The 1sσ level of FO¹⁶⁺ at R = 0.1 bohr

An electron in ℝ³ has H = −½Δ − 9/r_A − 8/r_B in atomic units, with A and B fixed 0.1 apart. In ξ = (r_A+r_B)/0.1 and η = (r_B−r_A)/0.1, 1sσ has axial angular momentum m = 0, no node in ξ and no node in η. We enclose the 1sσ eigenvalue E.

Bounds are rounded outwards (lower ones down, upper ones up). Gaps and percentages come from the printed numbers, unless stated otherwise.

At R = 0 the level is the 1s state of charge 17, at −289/2. At large R, 1sσ becomes A's n = 1 parabolic state with n₁ = 0, n₂ = 0, at −81/2.

With E = −200p², 2r_Ar_B(H−E) splits into
X = −∂(ξ²−1)∂ + p²(ξ²−1) − 1.7ξ on ξ > 1 and Y = −∂(1−η²)∂ + p²(1−η²) − 0.1η on |η| < 1.
Let α be X's lowest eigenvalue, and β Y's lowest. Both grow with p, and they cancel at the p of 1sσ. So any p and λ with α ≥ λ ≥ −β prove E ≥ −200p², and the reverse inequalities prove the reverse.

For a lower bound take p = 0.745 and λ = −0.36, and put ν = 1.7/2p = 170/149 and x = 1.49(ξ−1). Expand in Laguerre functions, f = e^(−x/2) Σ cₖLₖ(x). X is the diagonal 2.98(k+1/2) − ν(ν−1) − 1.7, plus D†D with D = x d/dx + x/2 − 21/149. D†D is a sum of squares that link neighbouring k. Dropping the squares that reach k ≥ 2 can only lower X + 0.36. It leaves a diagonal tail ≥ 5.94 and this form, exact in the proof and rounded here:
−0.01080c₀² + 2.969c₁² + (0.1409c₀ + c₁)².
Gaussian elimination, here and below on the exact form, gives the pivots 0.00906 (c₀), 1.78 (c₁). Each negative one counts an eigenvalue under λ, and with no negative pivot, α ≥ −0.36.

On series Σ (2l+1)uₗPₗ(η) of Legendre polynomials, Y − 0.36 has the form Σ [(2l+1)(l²+l−0.46)uₗ² + 0.1(l+1)(uₗ−uₗ₊₁)² + 0.555025(l+1)(l+2)(uₗ−uₗ₊₂)²/(2l+3)]. Dropping the squares that reach l ≥ 4 leaves a tail ≥ 19.54 and this symmetric 4×4 band matrix:
l | diagonal | to l+1 | to l+2 | pivot
0 | 0.01002 | −0.1 | −0.3700 | 0.0100
1 | 5.586 | −0.2 | −0.6660 | 4.59
2 | 28.57 | −0.3 | – | 11.6
3 | 81.75 | – | – | 81.6
With no negative pivot, β ≥ 0.36 and E ≥ −200(0.745)² ≥ −111.1.

For an upper bound keep every square, but set the coefficients with k ≥ 2 or l ≥ 4 to zero, which can only raise α and β. At p = 0.74, λ = −0.37 and ν = 85/74, X + 0.37 gives
−0.02075c₀² + 2.939c₁² + (0.1486c₀ + c₁)² + (−0.8514c₁)²,
which is about −0.25 at (c₀, c₁) = (18, −1), so α < −0.37. Y − 0.37 gives Σ [(2l+1)(l²+l−0.47)uₗ² + 0.1(l+1)(uₗ−uₗ₊₁)² + 0.5476(l+1)(l+2)(uₗ−uₗ₊₂)²/(2l+3)], which is about −0.0049 at (u₀, u₁, u₂, u₃) = (1, 0, 0, 0). So β < 0.37 and E < −109.5.

Keeping N Laguerre and L Legendre terms, and tuning p, gives these bounds on E. The spreads are the distances between the two bounds on α, and on β, at the true p.
N | L | α spread | β spread | lower | upper | gap/(−E) | time
0 | 0 | – | – | −156 | none | – | 6 ms
2 | 2 | 0.0008 | 0.4 | −145 | −110 | 32% | 6 ms
2 | 4 | 0.0008 | 0.0002 | −110.529 | −110.466 | 0.057% | 7 ms
3 | 6 | 8×10⁻⁵ | 7×10⁻⁹ | −110.4857 | −110.4804 | 0.0048% | 8 ms
4 | 6 | 1×10⁻⁵ | 7×10⁻⁹ | −110.48268 | −110.48192 | 0.00069% | 9 ms
5 | 6 | 2×10⁻⁶ | 7×10⁻⁹ | −110.48228 | −110.48213 | 0.00014% | 8 ms
6 | 6 | 5×10⁻⁷ | 7×10⁻⁹ | −110.482209 | −110.482176 | 3.0×10⁻⁵% | 8 ms
8 | 6 | 3×10⁻⁸ | 7×10⁻⁹ | −110.4821903 | −110.4821876 | 2.4×10⁻⁶% | 8 ms
The first row, with no squares, solves 2p + 0.85/p − 0.7225/p² = 1.8. With long cuts but one whole group of squares omitted, the bound is −145 without p²(1−η²) (31% too low), −117.0 without 0.1(1−η) (5.9% too low) and −111.45 without D†D (0.88% too low).

Uncertified, the eigenfunctions of X and Y for 1sσ have ⟨ξ⟩ = 1.717, ⟨ξ²⟩ = 3.452, ⟨η⟩ = 0.038 and ⟨η²⟩ = 0.351. So ⟨1/r_A⟩ = 20(1.717 + 0.038)/(3.452 − 0.351) = 11.3, ⟨1/r_B⟩ = 20(1.717 − 0.038)/(3.452 − 0.351) = 10.8. Their unrounded values give ⟨−½Δ⟩ = 78.0 and, by the virial theorem, dE/dR = 325.

Changing the number of ξ nodes from 0, cuts that reach a gap of 0.01% before rounding give:
level | ξ, η nodes | p | N | L | E
1sσ | 0, 0 | 0.74 | 3 | 5 | [−110.49, −110.48]
2sσ | 1, 0 | 0.40 | 5 | 3 | [−31.432, −31.428]
3sσ | 2, 0 | 0.27 | 8 | 3 | [−14.617, −14.616]
4sσ | 3, 0 | 0.21 | 18 | 3 | [−8.4136, −8.4134]
5sσ | 4, 0 | 0.17 | 35 | 3 | [−5.4604, −5.4603]
Written as −289/(2(n−δ)²), their midpoints have the quantum defects δ ≈ −0.144, −0.144, −0.144, −0.144 and −0.144.